Raising a lower bound with T1 and T2 operators, a few at a time: one C–O π bond and one C–O σ bond of serine with its C5–O7 bond stretched to 1.50 Å

Serine (C₃H₇NO₃, SMILES OCC(N)C(=O)O, with its heavy atoms numbered from the left), with its C5–O7 bond stretched from 1.33 to 1.50 Å. Bond lengths in Å: C5–O6 1.20. We keep 4 electrons in 4 localized RHF/6-31G orbitals, and freeze the other 52. Filled in the mean field: 1 = σ(C5–O7), 2 = π(C5–O6). Empty: 3 = π*(C5–O6), 4 = σ*(C5–O7).

Let a_p and b_p remove an up and a down electron from orbital p, and E_pq = a_p†a_q + b_p†b_q. Then H = Σ h_pq E_pq + ½ Σ (pq|rs) (E_pq E_rs − δ_qr E_ps) is defined by these rounded integrals, with h_pq = h_qp and (pq|rs) = (qp|rs) = (rs|pq). Any others are set to zero. That can drop small repulsion integrals. With that and the rounding, this H is only a model of the active space. Energies are in millihartree.
h11 = −2293, h22 = −1793, h33 = −1498, h44 = −1451, h12 = −1, h14 = −58, h23 = −54, h24 = −2, h34 = −3
(11|11) = 753, (11|22) = 324, (11|33) = 421, (11|44) = 650, (22|22) = 594, (22|33) = 516, (22|44) = 388, (33|33) = 555, (33|44) = 481, (44|44) = 640
(12|12) = 6, (13|13) = 17, (14|14) = 176, (23|23) = 154, (24|24) = 10, (34|34) = 29
(11|14) = −80, (11|23) = 82, (11|24) = 2, (22|14) = 72, (22|23) = −101, (33|14) = 90, (33|23) = 18, (44|23) = 78
(12|13) = 9, (12|24) = 7, (12|34) = 12, (13|24) = 11, (13|34) = 18, (14|23) = 26, (24|34) = 13

E₀ is the lowest energy of this finite-basis H for N↑ = 2 up and N↓ = 2 down electrons. Write u_p = a_p†a_p and d_p = b_p†b_p for the occupations. ⟨H⟩ is linear in the moments, the expectation values of normal-ordered products, which make up the reduced density matrices (RDMs). As H is real, we can take the state to be real, so that a product and its adjoint have the same moment. We also average every state over exchanging up and down, so that ⟨d1⟩ = ⟨u1⟩ and so on. Minimizing ⟨H⟩ over all values of the moments that meet a chosen set of necessary conditions is a semidefinite program, and gives a lower bound (the variational 2-RDM method, or bootstrap).

The N-representability conditions that we impose are:
- Sum rules: ⟨(N↑ − 2)X⟩ = ⟨(N↓ − 2)X⟩ = 0, where X is 1, a_p†a_q or b_p†b_q.
- The square O†O has ⟨O†O⟩ ≥ 0 for every real combination O of the operators in a chosen basis, so that their moment matrix ⟨A†B⟩ is positive semidefinite. It has a block for each way of changing N↑ and N↓, up to exchanging them: a†a (with b†b and 1), a†b, aa, ba, a†a†, a†b†, a and a†. Complete blocks give the P (pair), Q (hole pair) and G (particle–hole) conditions.

For a cubic operator O, the three-body terms cancel in the anticommutator {O†, O} = O†O + OO†, which we take as its square. So ⟨{O†, O}⟩ ≥ 0 is one more condition on the same moments (Erdahl). Cubic operators in the basis get blocks of their own, with entries ⟨{A†, B}⟩. The blocks are a†aa (with b†ba) and b†aa, which if complete give the T2 condition, and aaa and baa, which give T1.

This H is small enough to diagonalize, so we do that first. To make a trial state, we take the main kets of the exact lowest state, and optimize and round their amplitudes. This trial state, which we don't normalize, gives an upper bound. In its kets, pq creates the singlet pair a_p†b_q† + a_q†b_p†, and pp creates a_p†b_p†.
ψ = 1000|11 22⟩ − 172|11 33⟩ − 96|22 44⟩ + 35|11 23⟩ + 17|33 44⟩ + 14|12 34⟩ + 7|14 22⟩ − 7|22 33⟩ − 3|11 44⟩ − 3|23 44⟩ − 2|14 23⟩
Its energy is U ≈ −5585.782, and its correlation energy, counted from its first ket, is 45. The orbitals hold 1.98, 1.94, 0.06 and 0.02 electrons. By the gap we mean U minus the lower bound, and by a gain or loss a rise or fall of the lower bound. We also use E₀ to judge our progress and decide when to stop.

We start with every linear and quadratic operator in the basis. The bound is then −5587.123.

At each step we look for single operators or small groups that would rule out the current minimizer, and shortlist them, mainly by cheap estimates that use ψ. We try each candidate by solving again, and keep the one that raises the bound most per operator. Those that we show or work through are picked afterwards: the winner, and a sample that favours large gains and violations. Choices are made before rounding, and ties or very near ties are broken arbitrarily. Gains, losses and computed bounds follow from the rounded gaps, so a very small gain or loss shows as zero. Moments, matrix entries, weights and other diagnostics are each rounded from unrounded values, so they can disagree in the last digits, or show as zero when small. Numbers are computed in floating point unless they are called proved. Proved bounds are rounded outwards, and the windows between them come from the printed numbers, as do percentages. By the minimizer we mean the optimal moments, taken near their analytic centre if they aren't unique.

The dual solution is a certificate: it writes ⟨H⟩ as the bound plus nonnegative terms, such as weighted squares. A term's slack is its value in ψ, so the slacks add up to the gap and show where the bound, or ψ, falls short. In a tight certificate, an operator's square can therefore have a large weight only if the operator nearly annihilates ψ. A certificate's split into squares isn't unique, so squares that we quote in different places can come from different splits.

Step 1. The gap is 1.341. We try 22 candidates, and show 11.
(a) The minimizer has ⟨a1†b3†b4a2⟩ = −0.0058 (−0.0036 in ψ; coefficient 48 in ⟨H⟩, counting every term with this moment) and ⟨a1†b1†b2a2⟩ = 0.0040 (0.0014 in ψ; coefficient 12 in ⟨H⟩). For A = b1†a4a1, B = b1†a3a2 and C = b2†a3a1,
⟨{A†, A}⟩ = ⟨u1⟩ + ⟨u1u4⟩ − ⟨u1d1⟩ − ⟨u1d4⟩ = 0
⟨{A†, B}⟩ = ⟨a1†a4†a3a2⟩ = 0, ⟨{B†, B}⟩ = ⟨u1⟩ − ⟨u1d2⟩ − ⟨u1d3⟩ + ⟨u2u3⟩ = 0
⟨{A†, C}⟩ = −⟨a1†b3†b4a2⟩ = 0.0058, ⟨{B†, C}⟩ = −⟨a1†b1†b2a2⟩ = −0.0040, ⟨{C†, C}⟩ = ⟨u2⟩ + ⟨u1u3⟩ − ⟨u1d2⟩ − ⟨u2d3⟩ = 0.036
So O = A − 0.7B − 0.2C has ⟨{O†, O}⟩ = −0.0020, against 0.00024 in ψ.
Adding b1†a4a1, b1†a3a2 and b2†a3a1 gains 0.938, though none of them helps alone.
(b) The minimizer has ⟨a1†b3†b4a2⟩ = −0.0058 (−0.0036 in ψ; coefficient 48 in ⟨H⟩). For A = a1†a3a2 and B = b4†b3a3,
⟨{A†, A}⟩ = ⟨u1⟩ − ⟨u1u2⟩ − ⟨u1u3⟩ + ⟨u2u3⟩ = 0
⟨{A†, B}⟩ = −⟨a1†b3†b4a2⟩ = 0.0058, ⟨{B†, B}⟩ = ⟨u4⟩ − ⟨u3u4⟩ + ⟨u3d3⟩ − ⟨u3d4⟩ = 0.036
So O = A − 0.2B has ⟨{O†, O}⟩ = −0.00088, against 0.00048 in ψ.
Adding a1†a3a2 and b4†b3a3 gains 0.498, though neither helps alone.
(c) The minimizer has ⟨u1d3⟩ = 0.0288 (0.0297 in ψ) and ⟨a1†b3†b4a2⟩ = −0.0058 (−0.0036 in ψ; coefficient 48 in ⟨H⟩). For A = b1a3a2, B = b1a4a1 and C = b2a4a2,
⟨{A†, A}⟩ = 1 − ⟨u1⟩ − ⟨u2⟩ − ⟨u3⟩ + ⟨u1d2⟩ + ⟨u1d3⟩ + ⟨u2u3⟩ = 0
⟨{A†, B}⟩ = ⟨a1†a4†a3a2⟩ = 0, ⟨{B†, B}⟩ = 1 − 2⟨u1⟩ − ⟨u4⟩ + ⟨u1u4⟩ + ⟨u1d1⟩ + ⟨u1d4⟩ = 0
⟨{A†, C}⟩ = ⟨a1†b3†b4a2⟩ = −0.0058, ⟨{B†, C}⟩ = ⟨a1†b1†b2a2⟩ = 0.0040, ⟨{C†, C}⟩ = 1 − 2⟨u2⟩ − ⟨u4⟩ + ⟨u2u4⟩ + ⟨u2d2⟩ + ⟨u2d4⟩ = 0.036
So O = A − 0.7B + 0.2C has ⟨{O†, O}⟩ = −0.0020, against 0.00024 in ψ.
Adding b1a4a1, b1a3a2 and b2a4a2 gains 0.938, though none of them helps alone.
Gains from other candidates: a1†a3a2, b2†b1a3 and b4†b3a3 → 0.913; a1†a4a2, b1†b2a4 and b4†b3a4 → 0.779; a2†a4a1, b2†b1a4 and b3†b4a4 → 0.922; a2†a4a1 and b3†b4a4 → 0.490; b3†a4a1, b4†a3a1 and b4†a4a2 → 0.697; b3†a3a2, b4†a3a1 and b4†a4a2 → 0.922; b3†a4a2, b4†a4a1 and b4†a3a2 → 0.722; b4a3a1, b3a4a1 and b4a4a2 → 0.922.
We keep b1†a4a1, b1†a3a2 and b2†a3a1. The new certificate has b2†a3a1 in the square of b1†a4a1 − 0.6 b1†a3a2 − 0.16 b2†a3a1, with weight 624.

Step 2. The gap is 0.403. We try 27 candidates, and show 12.
Slack in each block or other part of the certificate, leaving out any that rounds to zero: a†a 0.197, a†b 0.081, aa 0.008, ba 0.021, a†a† 0.008, a†b† 0.024, b†aa 0.064.
(a) The minimizer has ⟨u2u4⟩ = 0.0080 (0.0091 in ψ) and ⟨a3†b4†b3a4⟩ = −0.0001 (0.0004 in ψ; coefficient 58 in ⟨H⟩). For A = b4†a4a2, B = b3†a3a2 and C = b4†a3a1,
⟨{A†, A}⟩ = ⟨u4⟩ + ⟨u2u4⟩ − ⟨u2d4⟩ − ⟨u4d4⟩ = −0.0001
⟨{A†, B}⟩ = −⟨a3†b4†b3a4⟩ = 0.0001, ⟨{B†, B}⟩ = ⟨u3⟩ + ⟨u2u3⟩ − ⟨u2d3⟩ − ⟨u3d3⟩ = 0.0003
⟨{A†, C}⟩ = ⟨a1†a3†a4a2⟩ = −0.0057, ⟨{B†, C}⟩ = −⟨a1†b3†b4a2⟩ = 0.004, ⟨{C†, C}⟩ = ⟨u4⟩ + ⟨u1u3⟩ − ⟨u1d4⟩ − ⟨u3d4⟩ = 0.037
So O = A − 0.6B + 0.2C has ⟨{O†, O}⟩ = −0.0019, against 0.00012 in ψ.
Adding b3†a3a2, b4†a3a1 and b4†a4a2 gains 0.163, and separately they gain 0.002, 0.012 and 0.009.
(b) The minimizer has ⟨u2u4⟩ = 0.0080 (0.0091 in ψ) and ⟨a1†a3†a4a2⟩ = −0.0057 (−0.0043 in ψ; coefficient −56 in ⟨H⟩). For A = b4†a4a2 and B = b4†a3a1,
⟨{A†, A}⟩ = ⟨u4⟩ + ⟨u2u4⟩ − ⟨u2d4⟩ − ⟨u4d4⟩ = −0.0001
⟨{A†, B}⟩ = ⟨a1†a3†a4a2⟩ = −0.0057, ⟨{B†, B}⟩ = ⟨u4⟩ + ⟨u1u3⟩ − ⟨u1d4⟩ − ⟨u3d4⟩ = 0.037
So O = A + 0.2B has ⟨{O†, O}⟩ = −0.00090, against 0.00033 in ψ.
Adding b4†a3a1 and b4†a4a2 gains 0.114, and separately they gain 0.012 and 0.009.
Gains from other candidates: b2†b1a4 → 0.003; b2†a2a1 → 0.012; b2†a4a2 → 0.042; b3†a2a1 → 0.047; b3†a3a1 → 0.002; b3†a3a1, b3†a4a2 and b4†a4a1 → 0.130; b3†a3a2 → 0.002; b4a3a1 → 0.003; b4a3a1 and b4a4a2 → 0.107; b4a4a1 → 0.001.
We keep b4†a3a1 and b4†a4a2.

Step 3. The gap is 0.289. We try 24 candidates, and show 8.
Terms with most slack, taking at most one from each block: the square of a2†a3 + b2†b3 − 0.98 u2 + 1.83 + … with weight 122 has 0.06; the square of a3†b3 − 0.99 a4†b4 + 0.95 a2†b3 − 0.92 a1†b4 + … with weight 24 has 0.05; the square of b1†a4a1 − 0.3 b1†a3a2 + 0.23 b4†a4a2 − 0.13 b2†a3a1 + … with weight 700 has 0.035.
(a) The minimizer has ⟨u4⟩ = 0.00983 (0.00963 in ψ). For A = b4a4a1 and B = b4a3a2,
⟨{A†, A}⟩ = 1 − ⟨u1⟩ − 2⟨u4⟩ + ⟨u1u4⟩ + ⟨u1d4⟩ + ⟨u4d4⟩ = 0.00000
⟨{A†, B}⟩ = ⟨a1†a4†a3a2⟩ = −0.00023, ⟨{B†, B}⟩ = 1 − ⟨u2⟩ − ⟨u3⟩ − ⟨u4⟩ + ⟨u2u3⟩ + ⟨u2d4⟩ + ⟨u3d4⟩ = 0.0006
So O = A + 0.3B has ⟨{O†, O}⟩ = −0.000084, against 0.0000089 in ψ.
Adding b4a4a1 and b4a3a2 gains 0.015, though neither helps alone.
(b) The minimizer has ⟨a3†b4†b3a4⟩ = −0.0003 (0.0004 in ψ; coefficient 58 in ⟨H⟩) and ⟨u3⟩ = 0.03060 (0.03032 in ψ). For A = b4a3a1, B = b3a4a1 and C = b4a4a2,
⟨{A†, A}⟩ = 1 − ⟨u1⟩ − ⟨u3⟩ − ⟨u4⟩ + ⟨u1u3⟩ + ⟨u1d4⟩ + ⟨u3d4⟩ = 0.0007
⟨{A†, B}⟩ = ⟨a3†b4†b3a4⟩ = −0.0003, ⟨{B†, B}⟩ = 1 − ⟨u1⟩ − ⟨u3⟩ − ⟨u4⟩ + ⟨u1u4⟩ + ⟨u1d3⟩ + ⟨u3d4⟩ = 0.0005
⟨{A†, C}⟩ = ⟨a1†a3†a4a2⟩ = −0.0051, ⟨{B†, C}⟩ = ⟨a1†b3†b4a2⟩ = −0.0041, ⟨{C†, C}⟩ = 1 − ⟨u2⟩ − 2⟨u4⟩ + ⟨u2u4⟩ + ⟨u2d4⟩ + ⟨u4d4⟩ = 0.037
So O = A + B + 0.2C has ⟨{O†, O}⟩ = −0.0016, against 0.00013 in ψ.
Adding b4a3a1, b3a4a1 and b4a4a2 gains 0.049, though none of them helps alone.
(c) The minimizer has ⟨a3†b4†b3a4⟩ = −0.0003 (0.0004 in ψ; coefficient 58 in ⟨H⟩) and ⟨u2u4⟩ = 0.0085 (0.0091 in ψ). For A = b3†a3a2, B = b4†a4a2 and C = b4†a3a1,
⟨{A†, A}⟩ = ⟨u3⟩ + ⟨u2u3⟩ − ⟨u2d3⟩ − ⟨u3d3⟩ = 0.0005
⟨{A†, B}⟩ = −⟨a3†b4†b3a4⟩ = 0.0003, ⟨{B†, B}⟩ = ⟨u4⟩ + ⟨u2u4⟩ − ⟨u2d4⟩ − ⟨u4d4⟩ = 0.0007
⟨{A†, C}⟩ = −⟨a1†b3†b4a2⟩ = 0.0041, ⟨{B†, C}⟩ = ⟨a1†a3†a4a2⟩ = −0.0051, ⟨{C†, C}⟩ = ⟨u4⟩ + ⟨u1u3⟩ − ⟨u1d4⟩ − ⟨u3d4⟩ = 0.037
So O = A − B − 0.2C has ⟨{O†, O}⟩ = −0.0016, against 0.00013 in ψ.
Adding b3†a3a2 gains 0.049.
Gains from other candidates: b1†a3a1 → 0.003; b1†a4a3 → 0.029; b2†a3a2 → 0.004; b3†a4a1 → 0.011; b3†a4a3 → 0.005.
We keep b3†a3a2, which takes two electrons from π(C5–O6) and π*(C5–O6) and puts one into π*(C5–O6).

Step 4. The gap is 0.240. We try 26 candidates, and show 9.
(a) The minimizer has ⟨u2u4⟩ = 0.00884 (0.00914 in ψ) and ⟨a1†a3†a4a2⟩ = −0.0050 (−0.0043 in ψ; coefficient −56 in ⟨H⟩). For A = b4†a4a2, B = b3†a3a2, C = b4†a3a1 and D = b1†a4a3,
⟨{A†, A}⟩ = ⟨u4⟩ + ⟨u2u4⟩ − ⟨u2d4⟩ − ⟨u4d4⟩ = 0.000657
⟨{A†, B}⟩ = −⟨a3†b4†b3a4⟩ = −0.000500, ⟨{B†, B}⟩ = ⟨u3⟩ + ⟨u2u3⟩ − ⟨u2d3⟩ − ⟨u3d3⟩ = 0.00045
⟨{A†, C}⟩ = ⟨a1†a3†a4a2⟩ = −0.00497, ⟨{B†, C}⟩ = −⟨a1†b3†b4a2⟩ = 0.00390, ⟨{C†, C}⟩ = ⟨u4⟩ + ⟨u1u3⟩ − ⟨u1d4⟩ − ⟨u3d4⟩ = 0.0378
⟨{A†, D}⟩ = −⟨a1†b2†b3a4⟩ = 0.0180, ⟨{B†, D}⟩ = ⟨a1†b2†b4a3⟩ = −0.0151, ⟨{C†, D}⟩ = ⟨a1†b1†b4a4⟩ = −0.095, ⟨{D†, D}⟩ = ⟨u1⟩ − ⟨u1d3⟩ − ⟨u1d4⟩ + ⟨u3u4⟩ = 0.96
So O = A − 0.6B + 0.17C − 0.01D has ⟨{O†, O}⟩ = −0.00010, against 0.000029 in ψ.
Adding b1†a4a3 gains 0.035.
(b) The minimizer has ⟨a1†b3†b4a2⟩ = −0.00390 (−0.00360 in ψ; coefficient 48 in ⟨H⟩). For A = b1†a4a1, B = b2†a2a1 and C = b2†a3a1,
⟨{A†, A}⟩ = ⟨u1⟩ + ⟨u1u4⟩ − ⟨u1d1⟩ − ⟨u1d4⟩ = 0.00042
⟨{A†, B}⟩ = −⟨a1†b2†b4a2⟩ = −0.00039, ⟨{B†, B}⟩ = ⟨u2⟩ + ⟨u1u2⟩ − ⟨u1d2⟩ − ⟨u2d2⟩ = 0.00125
⟨{A†, C}⟩ = −⟨a1†b3†b4a2⟩ = 0.0039, ⟨{B†, C}⟩ = ⟨u1a2†a3⟩ − ⟨d2a2†a3⟩ = −0.0064, ⟨{C†, C}⟩ = ⟨u2⟩ + ⟨u1u3⟩ − ⟨u1d2⟩ − ⟨u2d3⟩ = 0.0367
So O = A − 0.8B − 0.24C has ⟨{O†, O}⟩ = −0.00037, against 0.000056 in ψ.
Adding b2†a2a1 gains 0.017.
Gains from other candidates: b2†a2a1 and b2†a4a2 → 0.033; b2†a4a2 and b3†a4a2 → 0.020; b3†a2a1 → 0.026; b3†a3a1 → 0.009; b3†a4a3 → 0.009; b4†a3a2 → 0.019; b4a4a1 and b4a3a2 → 0.022.
We keep b1†a4a3, which takes two electrons from π*(C5–O6) and σ*(C5–O7) and puts one into σ(C5–O7).

In tables, O combines the new operators, and perhaps some already in the basis, so that its square has a negative average at the minimizer.

Step 5. The gap is 0.205. We try 23 candidates, and show 8.
Terms with most slack: the square of u2 + d2 − 0.97 a2†a3 − 1.87 + … with weight 131 has 0.06; the square of b1†a4a1 − 0.19 b1†a3a2 − 0.12 b2†a3a1 + … with weight 736 has 0.024; the square of a2†b3 − 0.64 a1†b1 + 0.51 a3†b3 − 0.4 a1†b4 + … with weight 27 has 0.014.
add | O | ⟨{O†, O}⟩ | in ψ | gain
b1†a2a1 | b1†a2a1 + 0.5 b3†a3a2 | −0.00014 | 0.000095 | 0.016
b2†a2a1 | b1†a4a1 − 0.8 b2†a2a1 − 0.25 b2†a3a1 | −0.00038 | 0.000070 | 0.016
b2†a2a1, b2†a4a2, b3†a4a2 | b1†a4a1 − 0.9 b2†a4a2 − 0.6 b2†a2a1 − 0.3 b2†a3a1 − 0.1 b3†a4a2 | −0.0013 | 0.00018 | 0.040
b2†a4a1 | b2†a4a1 − b4†a4a2 − 0.1 b4†a3a1 | −0.00020 | 0.00012 | 0.014
b2†a4a2, b2†a4a3 | b1†a4a1 − b2†a4a2 − 0.2 b2†a3a1 − 0.03 b2†a4a3 | −0.00086 | 0.00015 | 0.013
b3†a2a1 | b1†a4a1 − 0.16 b2†a3a1 + 0.01 b3†a2a1 | −0.000029 | 0.000014 | 0.024
b3†a4a1 | b3†a4a1 − 0.4 b4†a4a2 | −0.000073 | 0.000019 | 0.021
b4a4a1, b4a3a2 | b4a4a1 + 0.3 b4a3a2 | −0.000091 | 0.0000089 | 0.020
We keep b3†a2a1, which takes two electrons from σ(C5–O7) and π(C5–O6) and puts one into π*(C5–O6).

Step 6. The gap is 0.181. We try 22 candidates, and show 9.
(a) The minimizer has ⟨u4⟩ = 0.00986 (0.00963 in ψ). For A = b4a4a1 and B = b4a3a2,
⟨{A†, A}⟩ = 1 − ⟨u1⟩ − 2⟨u4⟩ + ⟨u1u4⟩ + ⟨u1d4⟩ + ⟨u4d4⟩ = −0.00001
⟨{A†, B}⟩ = ⟨a1†a4†a3a2⟩ = −0.00020, ⟨{B†, B}⟩ = 1 − ⟨u2⟩ − ⟨u3⟩ − ⟨u4⟩ + ⟨u2u3⟩ + ⟨u2d4⟩ + ⟨u3d4⟩ = 0.0005
So O = A + 0.3B has ⟨{O†, O}⟩ = −0.000085, against 0.0000089 in ψ.
Adding b4a4a1 and b4a3a2 gains 0.019, and separately they gain 0.000 and 0.000.
(b) The minimizer has ⟨a1†b3†b1a3⟩ = −0.00031 (−0.00005 in ψ; coefficient 34 in ⟨H⟩). For A = b1†a2a1 and B = b3†a3a2,
⟨{A†, A}⟩ = ⟨u1⟩ + ⟨u1u2⟩ − ⟨u1d1⟩ − ⟨u1d2⟩ = 0.00002
⟨{A†, B}⟩ = ⟨a1†b3†b1a3⟩ = −0.00031, ⟨{B†, B}⟩ = ⟨u3⟩ + ⟨u2u3⟩ − ⟨u2d3⟩ − ⟨u3d3⟩ = 0.0004
So O = A + 0.5B has ⟨{O†, O}⟩ = −0.00019, against 0.000095 in ψ.
Adding b1†a2a1 gains 0.019.
(c) The minimizer has ⟨d3a1†a4⟩ = −0.0009 (−0.0005 in ψ; coefficient 360 in ⟨H⟩) and ⟨u3d4⟩ = 0.0011 (0.0007 in ψ). For A = b4†a3a2, B = b1†a3a2 and C = b2†a3a1,
⟨{A†, A}⟩ = ⟨u4⟩ + ⟨u2u3⟩ − ⟨u2d4⟩ − ⟨u3d4⟩ = −0.00001
⟨{A†, B}⟩ = ⟨a1†a4⟩ − ⟨d2a1†a4⟩ − ⟨d3a1†a4⟩ = 0.000040, ⟨{B†, B}⟩ = ⟨u1⟩ − ⟨u1d2⟩ − ⟨u1d3⟩ + ⟨u2u3⟩ = 0.00013
⟨{A†, C}⟩ = −⟨a1†b4†b2a2⟩ = 0.0001, ⟨{B†, C}⟩ = −⟨a1†b1†b2a2⟩ = −0.0021, ⟨{C†, C}⟩ = ⟨u2⟩ + ⟨u1u3⟩ − ⟨u1d2⟩ − ⟨u2d3⟩ = 0.037
So O = A − 0.8B − 0.05C has ⟨{O†, O}⟩ = −0.000076, against 0.000072 in ψ.
Adding b4†a3a2 gains 0.024.
Gains from other candidates: b1†a2a1, b1†a3a1 and b4†a2a1 → 0.045; b1†a3a1, b1†a4a2 and b2†a3a2 → 0.027; b2†a2a1 → 0.022; b2†a4a2 → 0.011; b3†a4a3 → 0.010; b1a3a2, b2a4a2 and b2a4a3 → 0.010.
We keep b4†a3a2, which takes two electrons from π(C5–O6) and π*(C5–O6) and puts one into σ*(C5–O7). Since b4†a3a2 takes an electron from the nearly empty π*(C5–O6), and its adjoint takes an electron from the nearly empty σ*(C5–O7), both nearly annihilate ψ, and its square averages to only 0.0001 there. The new certificate has b4†a3a2 in the square of b1†a3a2 − 0.77 b1†a4a1 − 0.58 b4†a3a2 + 0.003 b3†a3a2 + …, with weight 532, and its cross terms with b4†a3a2 supply −2.0 of the coefficient −12 of ⟨a3†a4⟩ in ⟨H⟩.

Step 7. The gap is 0.157. We try 23 candidates, and show 10.
(a) The minimizer has ⟨u3d4⟩ = 0.00106 (0.00072 in ψ). For A = b4†a3a2 and B = b4†a4a1,
⟨{A†, A}⟩ = ⟨u4⟩ + ⟨u2u3⟩ − ⟨u2d4⟩ − ⟨u3d4⟩ = 0.000010
⟨{A†, B}⟩ = ⟨a1†a4†a3a2⟩ = −0.00019, ⟨{B†, B}⟩ = ⟨u4⟩ + ⟨u1u4⟩ − ⟨u1d4⟩ − ⟨u4d4⟩ = 0.00048
So O = A + 0.4B has ⟨{O†, O}⟩ = −0.000065, against 0.0000084 in ψ.
Adding b4†a4a1 gains 0.021.
(b) For A = b1†a4a1, B = b2†a2a1 and C = b2†a3a1,
⟨{A†, A}⟩ = ⟨u1⟩ + ⟨u1u4⟩ − ⟨u1d1⟩ − ⟨u1d4⟩ = 0.00038
⟨{A†, B}⟩ = −⟨a1†b2†b4a2⟩ = −0.00035, ⟨{B†, B}⟩ = ⟨u2⟩ + ⟨u1u2⟩ − ⟨u1d2⟩ − ⟨u2d2⟩ = 0.00121
⟨{A†, C}⟩ = −⟨a1†b3†b4a2⟩ = 0.00359, ⟨{B†, C}⟩ = ⟨u1a2†a3⟩ − ⟨d2a2†a3⟩ = −0.0064, ⟨{C†, C}⟩ = ⟨u2⟩ + ⟨u1u3⟩ − ⟨u1d2⟩ − ⟨u2d3⟩ = 0.0368
So O = A − 0.8B − 0.2C has ⟨{O†, O}⟩ = −0.00030, against 0.000074 in ψ.
Adding b2†a2a1 gains 0.014.
(c) The minimizer has ⟨u1d3⟩ = 0.02940 (0.02974 in ψ) and ⟨u4⟩ = 0.00984 (0.00963 in ψ). For A = b1a3a2, B = b2a4a3 and C = b2a4a2,
⟨{A†, A}⟩ = 1 − ⟨u1⟩ − ⟨u2⟩ − ⟨u3⟩ + ⟨u1d2⟩ + ⟨u1d3⟩ + ⟨u2u3⟩ = 0.00038
⟨{A†, B}⟩ = −⟨a1†b2†b4a2⟩ = −0.00035, ⟨{B†, B}⟩ = 1 − ⟨u2⟩ − ⟨u3⟩ − ⟨u4⟩ + ⟨u2d3⟩ + ⟨u2d4⟩ + ⟨u3u4⟩ = 0.00121
⟨{A†, C}⟩ = ⟨a1†b3†b4a2⟩ = −0.00359, ⟨{B†, C}⟩ = −⟨a2†a3⟩ + ⟨d2a2†a3⟩ + ⟨u4a2†a3⟩ = 0.0064, ⟨{C†, C}⟩ = 1 − 2⟨u2⟩ − ⟨u4⟩ + ⟨u2u4⟩ + ⟨u2d2⟩ + ⟨u2d4⟩ = 0.0368
So O = A − 0.8B + 0.2C has ⟨{O†, O}⟩ = −0.00030, against 0.000074 in ψ.
Adding b1a3a2, b2a4a2 and b2a4a3 gains 0.008, though none of them helps alone.
Gains from other candidates: b1†a3a1 → 0.002; b2†a2a1, b2†a4a2 and b3†a4a2 → 0.050; b2†a4a2 and b3†a4a2 → 0.031; b2†a4a2 and b3†a4a3 → 0.026; b3†a4a2 → 0.015; b4†a2a1 → 0.004; b4†a4a3 → 0.002.
We keep b4†a4a1, which takes two electrons from σ(C5–O7) and σ*(C5–O7) and puts one into σ*(C5–O7).

Step 8. The gap is 0.136. We try 22 candidates, and show 8.
Slack by part: a†a 0.089, a†b 0.012, ba 0.003, a†b† 0.015, b†aa 0.017.
Terms with most slack: the square of a2†a3 + b2†b3 + 0.55 a1†a4 + 0.89 + … with weight 179 has 0.043; the square of b1†a3a2 − 0.23 b4†a4a2 − 0.18 b4†a3a2 − 0.08 b1†a4a1 + … with weight 743 has 0.012.
(a) For A = b1†a4a1, B = b2†a2a1 and C = b2†a3a1,
⟨{A†, A}⟩ = ⟨u1⟩ + ⟨u1u4⟩ − ⟨u1d1⟩ − ⟨u1d4⟩ = 0.00037
⟨{A†, B}⟩ = −⟨a1†b2†b4a2⟩ = −0.00040, ⟨{B†, B}⟩ = ⟨u2⟩ + ⟨u1u2⟩ − ⟨u1d2⟩ − ⟨u2d2⟩ = 0.00117
⟨{A†, C}⟩ = −⟨a1†b3†b4a2⟩ = 0.00356, ⟨{B†, C}⟩ = ⟨u1a2†a3⟩ − ⟨d2a2†a3⟩ = −0.00637, ⟨{C†, C}⟩ = ⟨u2⟩ + ⟨u1u3⟩ − ⟨u1d2⟩ − ⟨u2d3⟩ = 0.0368
So O = A − 0.9B − 0.25C has ⟨{O†, O}⟩ = −0.00031, against 0.000072 in ψ.
Adding b2†a2a1 gains 0.019.
(b) The minimizer has ⟨a1†b2†b1a2⟩ = 0.00008 (0.00043 in ψ; coefficient 12 in ⟨H⟩) and ⟨u1u3⟩ = 0.02953 (0.02979 in ψ). For A = b1†a3a1, B = b2†a3a2 and C = b1†a4a2,
⟨{A†, A}⟩ = ⟨u1⟩ + ⟨u1u3⟩ − ⟨u1d1⟩ − ⟨u1d3⟩ = 0.00064
⟨{A†, B}⟩ = −⟨a1†b2†b1a2⟩ = −0.00008, ⟨{B†, B}⟩ = ⟨u2⟩ + ⟨u2u3⟩ − ⟨u2d2⟩ − ⟨u2d3⟩ = 0.00036
⟨{A†, C}⟩ = ⟨a1†a3†a4a2⟩ = −0.0049, ⟨{B†, C}⟩ = −⟨a1†b3†b4a2⟩ = 0.0036, ⟨{C†, C}⟩ = ⟨u1⟩ − ⟨u1d2⟩ − ⟨u1d4⟩ + ⟨u2u4⟩ = 0.038
So O = A − B + 0.2C has ⟨{O†, O}⟩ = −0.00072, against 0.00013 in ψ.
Adding b1†a3a1, b1†a4a2 and b2†a3a2 gains 0.020, and separately they gain 0.002, 0.000 and 0.000.
Gains from other candidates: b1†a2a1, b1†a3a1 and b1†a4a2 → 0.027; b1†a3a1 → 0.002; b1†a3a1 and b1†a4a2 → 0.014; b2†a4a2 → 0.008; b3†a4a3 → 0.003; b1a3a2, b2a4a2 and b2a4a3 → 0.009.
We keep b2†a2a1, which takes two electrons from σ(C5–O7) and π(C5–O6) and puts one into π(C5–O6). To see why b2†a2a1 and b3†a2a1 go together, note that b2†a2a1|11 23⟩ = −b3†a2a1|11 22⟩. These kets have amplitudes 35 and 1000 in ψ, so they cancel in b2†a2a1 + 0.035 b3†a2a1. Its square averages to 0.000014 in ψ, against 0.0012 for b2†a2a1 alone. The new certificate has b2†a2a1 in the square of b2†a2a1 + 0.24 b4†a4a2 + 0.23 b1†a3a2 + 0.03 b3†a2a1 + …, with weight 294.

Step 9. The gap is 0.117. We try 23 candidates.
As a check, we then solve for each operator not yet in block b†aa, with these gains: b1†a2a1 → 0.009; b1†a3a1 → 0.003; b1†a4a2 → 0.002; b2†a4a1 → 0.001; b2†a3a2 → 0.001; b2†a4a2 → 0.015; b2†a4a3 → 0.009; b3†a3a1 → 0.010; b3†a4a1 → 0.004; b3†a4a2 → 0.011; b3†a4a3 → 0.010; b4†a2a1 → 0.008; b4†a4a3 → 0.005.
The best of these is also the best of our candidates. We keep b2†a4a2, which takes two electrons from π(C5–O6) and σ*(C5–O7) and puts one into π(C5–O6). The new certificate has b2†a4a2 in the square of b2†a2a1 − 0.61 b1†a4a1 + 0.18 b2†a4a2 + 0.16 b2†a3a1 + …, with weight 323, and its cross terms with b2†a4a2 supply 115 of the coefficient 288 of ⟨d2a1†a4⟩ in ⟨H⟩.

Step 10. The gap is 0.102. We try 23 candidates, and show 7.
Terms with most slack: the square of a1†a4 + b1†b4 + 0.46 a2†a3 + 0.52 + … with weight 266 has 0.027; the square of b1†a3a2 − 0.52 b4†a4a2 − 0.2 b1†a4a1 − 0.11 b4†a3a2 + … with weight 459 has 0.013; the square of a2†b2† − 0.25 a2†b3† − 0.25 a3†b2† + 0.15 a3†b3† + … with weight 338 has 0.006.
add | O | ⟨{O†, O}⟩ | in ψ | gain
b1†a2a1, b1†a3a1, b1†a4a2, b2†a3a2, b4†a2a1 | b1†a2a1 − 0.8 b1†a3a1 + 0.6 b2†a3a2 − 0.1 b1†a4a2 + 0.02 b4†a2a1 | −0.00026 | 0.000023 | 0.054
b1†a2a1, b1†a3a1, b1†a4a2, b4†a2a1 | b1†a2a1 − 0.9 b1†a3a1 + 0.4 b3†a3a2 − 0.1 b1†a4a2 + 0.01 b4†a2a1 | −0.00027 | 0.000059 | 0.042
b1†a2a1, b1†a3a1, b4†a2a1 | b1†a2a1 − 0.4 b1†a3a1 + 0.3 b3†a3a2 + 0.01 b4†a2a1 | −0.00011 | 0.000075 | 0.029
b2†a4a3 | b2†a4a2 − 0.9 b4†a3a2 + 0.12 b2†a3a1 + 0.03 b2†a4a3 | −0.000075 | 0.000058 | 0.011
b3†a4a3 | b1†a4a1 − b2†a4a2 − 0.9 b3†a4a3 − 0.3 b2†a3a1 + 0.02 b3†a2a1 | −0.000095 | 0.000013 | 0.005
b4a2a1, b1a3a1, b4a3a1, b2a3a2, b3a3a2 | b2a3a2 − 0.9 b3a3a2 + 0.7 b4a2a1 − 0.3 b4a3a1 − 0.06 b1a3a1 | −0.00018 | 0.000020 | 0.012
b2a4a1, b3a4a1, b1a4a3, b4a4a3 | b1a4a3 + 0.5 b2a4a1 + 0.4 b3a4a1 + 0.01 b4a4a3 | −0.00013 | 0.000082 | 0.012
We keep b1†a2a1, b1†a3a1, b1†a4a2, b2†a3a2 and b4†a2a1.

With 17 operators added, the bound is −5585.830 and the gap is 0.048. We stop here, because little is left to gain in this way.

Gains from completing one block: a†aa → 0.027; b†aa → 0.015; aaa → 0.000; baa → 0.015.
Completing every cubic block would leave a gap of 0.021.

A cheaper search takes the candidate with the highest score per operator at each step, without trying the others. Let −v be the lowest eigenvalue that the candidate's block would have at the minimizer, and s the average in ψ of that eigenvector's square. From the same start, each score picks up to 17 operators, and stops sooner if it finds no candidate that fits. These are its picks, and the gap after each:
By the violation v: b3†a3a2, b4†a3a1 and b4†a4a2 → 0.419; b3†a4a1 → 0.321; b1†a2a1 → 0.292; b1†a4a3 → 0.190; b2†a4a1 → 0.159; b1†a4a1, b2†a3a1, b2†a4a2 and b3†a4a2 → 0.127; b2†a2a1 → 0.103; b4†a3a2 → 0.093; b3†a2a1 → 0.080; b2†a4a3 → 0.074; b4†a4a3 → 0.070; b3†a4a3 → 0.057.
By the relative violation v/(v + s): b3†a4a1 and b4†a4a3 → 1.327; b1†a4a3 → 1.219; b2†a4a1 → 1.133; b1†a4a2 → 1.072; b1†a3a1 → 0.339; b2†a3a2 → 0.246; b4†a2a1 → 0.196; b1†a2a1 → 0.180; b4†a3a2 → 0.179; b3†a3a2 → 0.160; b4†a3a1 → 0.152; b4†a4a2 → 0.108; b4†a4a1 → 0.093; b3†a4a2 → 0.086; b3†a4a3 → 0.081; b2†a4a3 → 0.076.
By their product v²/(v + s): b3†a3a2, b4†a3a1 and b4†a4a2 → 0.419; b3†a4a1 → 0.321; b1†a2a1 → 0.292; b1†a4a3 → 0.190; b1†a4a1, b2†a2a1, b2†a3a1 and b2†a4a2 → 0.131; b2†a4a3 → 0.112; b1†a3a1, b1†a4a2 and b4†a2a1 → 0.084; b4†a4a3 → 0.061; b3†a3a1 and b3†a4a3 → 0.044.
The search above, which also tried larger groups, left 0.048 after 17 operators.

The sum-of-squares certificate for the conditions that we chose, rounded to rational numbers and verified in exact arithmetic, proves E₀ ≥ −5585.830. These are some of its main squares:
weight | operator | slack
850 | a1†b1† + 0.1 a4†b4† + 0.04 a2†b2† + … | 0.002
318 | a2†b2† + 0.16 a3†b3† − 0.11 a2†b3† − 0.11 a3†b2† + … | 0.001
301 | b3a3 + 0.16 b2a2 + 0.12 b3a2 + 0.12 b2a3 + … | 0.002
137 | b2†b3 + 0.96 a2†a3 + 0.5 b1†b4 + 0.29 a1†a4 + … | 0.014
849 | b1†a3a1 + 0.1 b1†a4a2 + 0.08 b1†a4a1 + 0.07 b1†a3a2 + … | 0.004
464 | b2†a2a1 − 0.13 b1†a4a1 + 0.1 b2†a4a2 + 0.07 b2†a3a1 + … | 0.006
Note that a2†b2†|11 33⟩ = a3†b3†|11 22⟩. These kets have amplitudes −172 and 1000 in ψ, so they cancel in a2†b2† + 0.17 a3†b3†. Its square averages to 0.00002 in ψ, against 0.029 for a2†b2† alone.
Note that b3a3|11 33⟩ = b2a2|11 22⟩. These kets have amplitudes −172 and 1000 in ψ, so they cancel in b3a3 + 0.17 b2a2. Its square averages to 0.00006 in ψ, against 0.029 for b3a3 alone.
Since b2†b3 puts an electron into the nearly full π(C5–O6), it nearly annihilates ψ, and its square averages to only 0.030 there.

With the trial state, we have proved −5585.830 ≤ E₀ ≤ −5585.782, a window of 0.048, or 0.11% of ψ's correlation energy. Our earlier diagonalization gave E₀ ≈ −5585.801, so the lower bound is off by 0.029 and the upper by 0.019.